Free energy of the spin-½ XXZ model on the square lattice with two types of bond at T = 8

The infinite square lattice has a site at each integer (x,y). Sites that differ by (1,0) share a bond of type 1, and those that differ by (0,1) share a bond of type 2. Each site has Pauli matrices X, Y, Z, and H is the sum of XᵢXⱼ + YᵢYⱼ + 4 ZᵢZⱼ over bonds of type 1 and (1/2) XᵢXⱼ + (1/2) YᵢYⱼ + 2 ZᵢZⱼ over bonds of type 2. Bound f = −T ln tr e^(−H/T) per site.

Bounds are rounded outwards (lower ones down, upper ones up). Gaps and their scale Δ come from the printed numbers, and Δ is rounded up.

Cover the lattice with copies of a tile of N sites. The product of their Gibbs states gives Nf ≤ −T ln tr e^(−H_tile/T) + ⟨cut bonds⟩ (Gibbs–Bogoliubov). For a lower bound, put bonds related by H's symmetries in one class, and divide each coupling in the tile by the share of its class that the tiles keep. H is then the mean of that tiling's symmetric images, and as f is concave in H, Nf is at least the scaled tile's free energy.

The tile 1 = (−1,0), 2 = (0,0), repeated by (2,0) and (0,1), has these levels, with Sᶻ = ΣZᵢ/2.
Sᶻ = 0: on ↑↓, ↓↑, [−4, 2; 2, −4] gives −6, −2
Sᶻ = ±1: 4
The trace is e^(3/4) + e^(1/4) + 2e^(−1/2) ≈ 4.6141, and the cut bonds average zero, so f ≤ −6.1164. It lacks a class of bond, and so gives no lower bound.

The tile 1 = (−1,0), 2 = (0,0), 3 = (1,0), repeated by (3,0) and (0,1), has these levels.
Sᶻ = ±1/2: on ↑↑↓, ↑↓↑, ↓↑↑, [0, 2, 0; 2, −8, 2; 0, 2, 0] gives −4 − 2√6, 0, −4 + 2√6
Sᶻ = ±3/2: 8
The trace is 2e^(1.11237) + 2 + 2e^(−0.1124) + 2e^(−1) ≈ 10.606, so f ≤ −6.2971.

The tile 1 = (−1,0), 2 = (0,0), 3 = (1,0), 4 = (2,0), repeated by (4,0) and (0,1), has these levels.
Sᶻ = 0: on ↑↑↓↓, ↑↓↑↓, ↑↓↓↑, ↓↑↑↓, ↓↑↓↑, ↓↓↑↑, [4, 2, 0, 0, 0, 0; 2, −12, 2, 2, 0, 0; 0, 2, −4, 0, 2, 0; 0, 2, 0, −4, 2, 0; 0, 0, 2, 2, −12, 2; 0, 0, 0, 0, 2, 4] gives −13.849, −4 − 2√17, −4, −2.430, −4 + 2√17, 4.279
Sᶻ = ±1: on ↑↑↑↓, ↑↑↓↑, ↑↓↑↑, ↓↑↑↑, [4, 2, 0, 0; 2, −4, 2, 0; 0, 2, −4, 2; 0, 0, 2, 4] gives −1 − √29, 1 − √13, −1 + √29, 1 + √13
Sᶻ = ±2: 12
With them unrounded, the trace is e^(1.73) + e^(1.53) + 2e^(0.80) + e^(1/2) + 2e^(0.33) + … ≈ 24.386, so f ≤ −6.3880.

The tile 1 = (−2,0), 2 = (−1,0), 3 = (0,0), 4 = (1,0), 5 = (2,0), repeated by (5,0) and (0,1), has these levels.
Sᶻ = ±1/2: −17.453, −10.326, −9.936, −6.813, −6.401, 0.469, 0.692, 1.251, 8.258, 8.259
Sᶻ = ±3/2: on ↑↑↑↑↓, ↑↑↑↓↑, ↑↑↓↑↑, ↑↓↑↑↑, ↓↑↑↑↑, [8, 2, 0, 0, 0; 2, 0, 2, 0, 0; 0, 2, 0, 2, 0; 0, 0, 2, 0, 2; 0, 0, 0, 2, 8] gives −3.016, 4 − 2√5, 2.489, 4 + 2√5, 8.527
Sᶻ = ±5/2: 16
With them unrounded, the trace is 2e^(2.18) + 2e^(1.29) + 2e^(1.24) + 2e^(0.85) + 2e^(0.80) + … ≈ 56.067, so f ≤ −6.4424.

These are the bounds from the tiles found to keep the most squared coupling, with times that leave out that search.
N | bonds kept | f ≥ | f ≤ | time
2 | 1 of 4 | – | −6.1164 | <0.01 s
3 | 2 of 6 | – | −6.2971 | <0.01 s
4 | 3 of 8 | – | −6.3880 | <0.01 s
5 | 4 of 10 | – | −6.4424 | <0.01 s
6 | 5 of 12 | – | −6.4787 | <0.01 s
7 | 6 of 14 | – | −6.5047 | 0.01 s
8 | 10 of 16 | −7.7531 | −6.5647 | 0.03 s
9 | 8 of 18 | – | −6.5393 | 0.03 s
10 | 13 of 20 | −7.6667 | −6.6223 | 0.1 s
12 | 16 of 24 | −7.6134 | −6.6607 | 2 s

Now order the sites by y, then x. Give each a shield, a few earlier sites, and let h be its bonds to earlier sites. By strong subadditivity, f is at least the mean over sites of ⟨h⟩ − T[S(site and shield) − S(shield)]. Each term alone is at least −T ln λmax(R), where R is e^(−h/T) traced over the site.
(0,0) has the earlier neighbours (−1,0), (0,−1), and R has eigenvalues 2.078, 2.161, 2.658 (×2). Its shield then grows by (1,−1), (2,−1), (3,−1), (−2,0).
So −8 ln(2.658) gives f ≥ −7.83. The Markov entropy decomposition instead minimizes that mean over density matrices that agree wherever their images under H's symmetries overlap, with shields grown to k sites. Its gap to the best tiling's f ≤ −6.6607 is given relative to Δ = 1.59, the most that the best lower bound lets f lie below −T ln 2.
k | unknown averages | f ≥ | gap/Δ | time
2 | 6 | −7.6998 | 65% | 0.04 s
3 | 17 | −7.3537 | 44% | 0.05 s
4 | 63 | −7.2087 | 34% | 0.09 s
5 | 254 | −7.1774 | 32% | 0.5 s
6 | 829 | −7.1291 | 29% | 8 s

These are some uncertified averages in the density matrices that attain those bounds, with a dash where none of them holds the sites.
average | k = 2 | k = 3 | k = 6
⟨XX⟩ on (0,0), (1,0) | −0.085 | −0.092 | −0.124
⟨ZZ⟩ on (0,0), (1,0) | −0.634 | −0.646 | −0.588
⟨XX⟩ on (0,0), (0,1) | −0.051 | −0.065 | −0.061
⟨ZZ⟩ on (0,0), (0,1) | −0.627 | −0.511 | −0.435
⟨ZZ⟩ on (0,0), (1,−1) | 0.973 | 0.626 | 0.400
⟨ZZ⟩ on (−1,0), (1,−1) | – | −0.950 | −0.400

For comparison, the high-temperature series −T ln 2 − (45/4)T⁻¹ − (9/2)T⁻² − (607/32)T⁻³ is no bound. It is set beside the bounds on f here.
T | k = 5 ≥ | tiles ≤ | series
32 | −22.539 | −22.453 | −22.537
16 | −11.828 | −11.641 | −11.816
8 | −7.178 | −6.660 | −7.059
4 | −6.211 | −4.924 | −6.163
2 | −6.213 | −4.638 | −10.507